Temple and Schur bounds for Mn₄ as an open chain of 4

Sites 1, 4 are Mn³⁺ (s = 2); sites 2, 3 are Mn⁴⁺ (s = 3/2). H = Σ J Sᵢ·Sⱼ over 3 bonds (model values, cm⁻¹):
J = 35 on 1–2, 3–4
J = −10 on 2–3
Bound E(S), the lowest energy of total spin S, and find the ground state's spin.

Bounds are rounded outwards (lower ones down, upper ones up), and the terms of Schur's sum are rounded up. Errors and differences come from the printed numbers.

With S(…) summing spins, H is H₀ = 35 S₁·S₂ + 35 S₃·S₄ plus V = −10 S₂·S₃. If S(1,2) and S(3,4) have spins a and b, H₀ has Kambe's levels ε = 17.5 a(a+1) + 17.5 b(b+1) − 341.25. Also −10 S₂·S₃ ≥ −10×(3/2)×(3/2) = −22.5.

By Weyl, a sector's nth level is at least its nth ε − 22.5; ρ is this bound for n = 2. Its first Kambe state has ⟨H⟩ = η ≥ E, where each bond of V adds J × projection factors × the dot product of the groups it joins. V's squared elements w to other states follow from 6j symbols, and only nonzero ones are listed. Temple gives E ≥ η − Σw/(ρ − η) if η < ρ. The Schur complement gives E ≥ L if L < ρ and Σ w/(ε − 22.5 − L) ≤ η − L.

S = 1, 10 multiplets: (a, b) = (1/2, 1/2) at ε = −315, (1/2, 3/2) at −262.5, (3/2, 1/2) at −262.5, (3/2, 3/2) at −210, …
  η = −315 − 10×(−1)×(−1)×(1/4) = −317.5, and ρ = −285.
  To (1/2, 3/2) at −262.5: w = 10²×1 = 100
  To (3/2, 1/2) at −262.5: w = 10²×1 = 100
  To (3/2, 3/2) at −210: w = 10²×5/2 = 250
  Temple: E ≥ −317.5 − 450/32.5 ≥ −331.35.
  Schur: L = −325.18 works, as 100/40.18 + 100/40.18 + 250/92.68 ≤ 2.489 + 2.489 + 2.698 = 7.676 ≤ 7.68.

S = 0, 4 multiplets: (a, b) = (1/2, 1/2) at ε = −315, (3/2, 3/2) at −210, (5/2, 5/2) at −35, (7/2, 7/2) at 210.
  η = −315 − 10×(−1)×(−1)×(−3/4) = −307.5, and ρ = −232.5.
  To (3/2, 3/2) at −210: w = 10²×9/2 = 450
  Temple: E ≥ −307.5 − 450/75 ≥ −313.50.
  Schur: L = −313.09 works, as 450/80.59 ≤ 5.584 ≤ 5.59.

Diagonalization certifies −322.6922 ≤ E(1) ≤ −322.6921. Errors from that upper end, relative to η − E ≈ −317.5 + 322.6921 = 5.1921, with Schur and Ritz keeping the lowest Kambe states exactly:
  Weyl: ≥ −337.5 (285%)
  Temple: ≥ −331.35 (167%)
  1 state: ≥ −325.18 (48%), ≤ −317.5 (100%)
  3 states: ≥ −323.18 (9.4%), ≤ −320.79 (37%)
  6 states: ≥ −322.6937 (0.031%), ≤ −322.680 (0.23%)
  9 states: ≥ −322.6922 (<0.01%), ≤ −322.6921 (<0.01%)
Second-order perturbation theory, −317.5 − 100/52.5 − 100/52.5 − 250/105 ≈ −323.69, is too low by 19% of η − E.

For other spins Weyl gives E(2) ≥ −285 from (1/2, 3/2), E(3) ≥ −232.5 from (3/2, 3/2), E(4) ≥ −145 from (3/2, 5/2), and no less for the rest. So S = 1 is lowest, by between −313.09 + 322.6921 = 9.6021 and −307.5 + 322.6922 = 15.1922 cm⁻¹.